Casimir bounds for Mn₉ as a centred cube

Sites 1…8 are Mn³⁺ (s = 2); site 9 is Mn²⁺ (s = 5/2). H = Σ J Sᵢ·Sⱼ over 20 bonds (model values, cm⁻¹):
J = 10 on 1–2, 1–4, 1–6, 2–3, 2–7, 3–4, 3–8, 4–5, 5–6, 5–8, 6–7, 7–8
J = 4 on 1–9, 2–9, 3–9, 4–9, 5–9, 6–9, 7–9, 8–9
Bound E₀, the lowest of its 2,343,750 energies, by splitting H into solvable pieces.

Bounds are rounded outwards (lower ones down, upper ones up). Gaps, the slack and its shares come from the printed numbers.

If H is a sum of pieces, E₀ is at least the sum of their lowest eigenvalues. S(A) sums the spins on the sites A, so S(A)² = Σ s(s+1) + 2Σ Sᵢ·Sⱼ. Two such spins of sizes a and b, coupled to c (written a ⊗ b → c), have S(A)·S(B) = [c(c+1) − a(a+1) − b(b+1)]/2. Images are under the 48 symmetries generated by (1 2)(3 4)(5 8)(6 7), (1 2)(3 6)(4 7)(5 8) and (1 4 3 2)(5 8 7 6).

Minimizing each bond, E₀ ≥ −12×10×2×(2 + 1) − 8×4×2×(5/2 + 1) = −944. That would need S₉·S(1…8) = −8×7 = −56, below its minimum −42.5.

A star is a site with some of its neighbours. A linear program shares the couplings among stars:
  4 S₁·S(2,4,6,9) ≥ −4×2×(17/2 + 1) = −76 [8 images]
  S₁·S(2,4,6) ≥ −2×(6 + 1) = −14 [8 images]
Pairs in several pieces get their full J: 2×4 + 2×1 = 10 on 1–2 (and pairs equivalent by symmetry). So E₀ ≥ −8×76 − 8×14 = −720. No weights do better: ⟨Sᵢ·Sⱼ⟩ = −14/3 on 1–2, 1–4, 1–6, 2–3, 2–7, 3–4, 3–8, 4–5, 5–6, 5–8, 6–7, 7–8; −5 on 1–9, 2–9, 3–9, 4–9, 5–9, 6–9, 7–9, 8–9 obeys all such inequalities at this energy. But it makes S(1,2,9)² = 20.75 + 2×(−14/3 − 2×5) = −103/12, below its minimum 0.75.

Adding triangles:
  (13/3) S₁·S(2,4,6) ≥ −(13/3)×2×(6 + 1) = −182/3 [8 images]
  (2/3) S(1,2,9)² ≥ (2/3)×(1/2)×(3/2) = 1/2 [12 images]
Pairs in several pieces get their full J: 2×13/3 + 4/3 = 10 on 1–2; 3×4/3 = 4 on 1–9 (and pairs equivalent by symmetry). Subtract the squares' s(s+1) terms, 16×6 + 8×(35/4) = 166. So E₀ ≥ −8×182/3 + 12×1/2 − 166 = −1936/3. Bicliques such as S(1,3)·S(2,4,9) gain nothing.

S(A)², S(B)² and S(A)·S(B) commute, so mixed pieces are solvable too, bonded or not:
  4 S₉·S(1…8) + 3.55 S(1…8)² is least at 5/2 ⊗ 1 → 3/2: 4×(−3.5) + 3.55×2 = −6.9
  −3.55 S₁·S(3,5,7,8) + 0.725 S(3,5,7,8)² is least at 2 ⊗ 4 → 6: −3.55×8 + 0.725×20 = −13.9 [8 images]
  −0.725 S(1,3,5)² ≥ −0.725×6×7 = −30.45 [8 images]
Pairs in several pieces get their full J: 7.1 + 2×1.45 = 10 on 1–2; 7.1 + 2×1.45 − 2×1.45 − 2×3.55 = 0 on 1–3; 7.1 − 2×3.55 = 0 on 1–8 (and pairs equivalent by symmetry). Subtract the squares' s(s+1) terms, 34.2×6 = 205.2. So E₀ ≥ −6.9 − 8×13.9 − 8×30.45 − 205.2 = −566.9.

Any state's mean energy bounds E₀ from above. A collinear state with 2, 4, 6, 8 down frustrates 1–9, 3–9, 5–9, 7–9 and gives −12×40 − 4×20 + 4×20 = −480. In a coupled state Sᵢ acts as gᵢS(A) (projection theorem), with g = 1 at first. Joining A to B adds the energy K times the product S(A)·S(B), where K = Σ J gᵢgⱼ over the bonds between them:
  Align S(1,3,5,7) to 8: g = 1/4.
  Align S(2,4,6,8) to 8: g = 1/4.
  S(1,3,5,7) with S(2,4,6,8), 8 ⊗ 8 → 1: product (2 − 72 − 72)/2 = −71, K = 12×10×(1/4)×(1/4) = 7.5, energy −532.5; g scales by 1/2 and 1/2.
  S(1…8) with S₉, 1 ⊗ 5/2 → 3/2: product (3.75 − 2 − 8.75)/2 = −3.5, K = 8×4×(1/8) = 4, energy −14.
So E₀ ≤ −532.5 − 14 = −546.5, with S = 3/2.

method | certified E₀ | relative gap to −557.27
20 bonds | ≥ −944.00 | 69%
+ 335 stars | ≥ −720.00 | 29%
+ 12 triangles | ≥ −645.34 | 16%
+ 50 bicliques | ≥ −645.34 | 16%
17 pieces as above | ≥ −566.90 | 1.7%
SDP, ⟨O†O⟩ ≥ 0 for O linear in the spins (4 moments, <0.1 s) | ≥ −729.34 | 31%
SDP, O quadratic (38 moments, 0.1 s) | ≥ −558.50 | 0.22%
collinear | ≤ −480.00 | 14%
coupled | ≤ −546.50 | 1.9%
matrix-product state (80 multiplets kept, S = 3/2, 2 s) | ≤ −557.27 | 0

Uncertified ⟨Sᵢ·Sⱼ⟩, averaged over images, in the matrix-product state (coupled state in brackets): −4.53 (−4.44) on 1–2, −0.44 (−0.44) on 1–9. The last split's slack, −557.27 + 566.9 = 9.63, divides among its pieces by how far their means in that state (from unrounded correlations) exceed their minima:
piece | mean | minimum | share with images
−3.55 S₁·S(3,5,7,8) + 0.725 S(3,5,7,8)² | −13.206 | −13.9 | 58%
−0.725 S(1,3,5)² | −29.94 | −30.45 | 42%
4 S₉·S(1…8) + 3.55 S(1…8)² | −6.8997 | −6.9 | <0.5%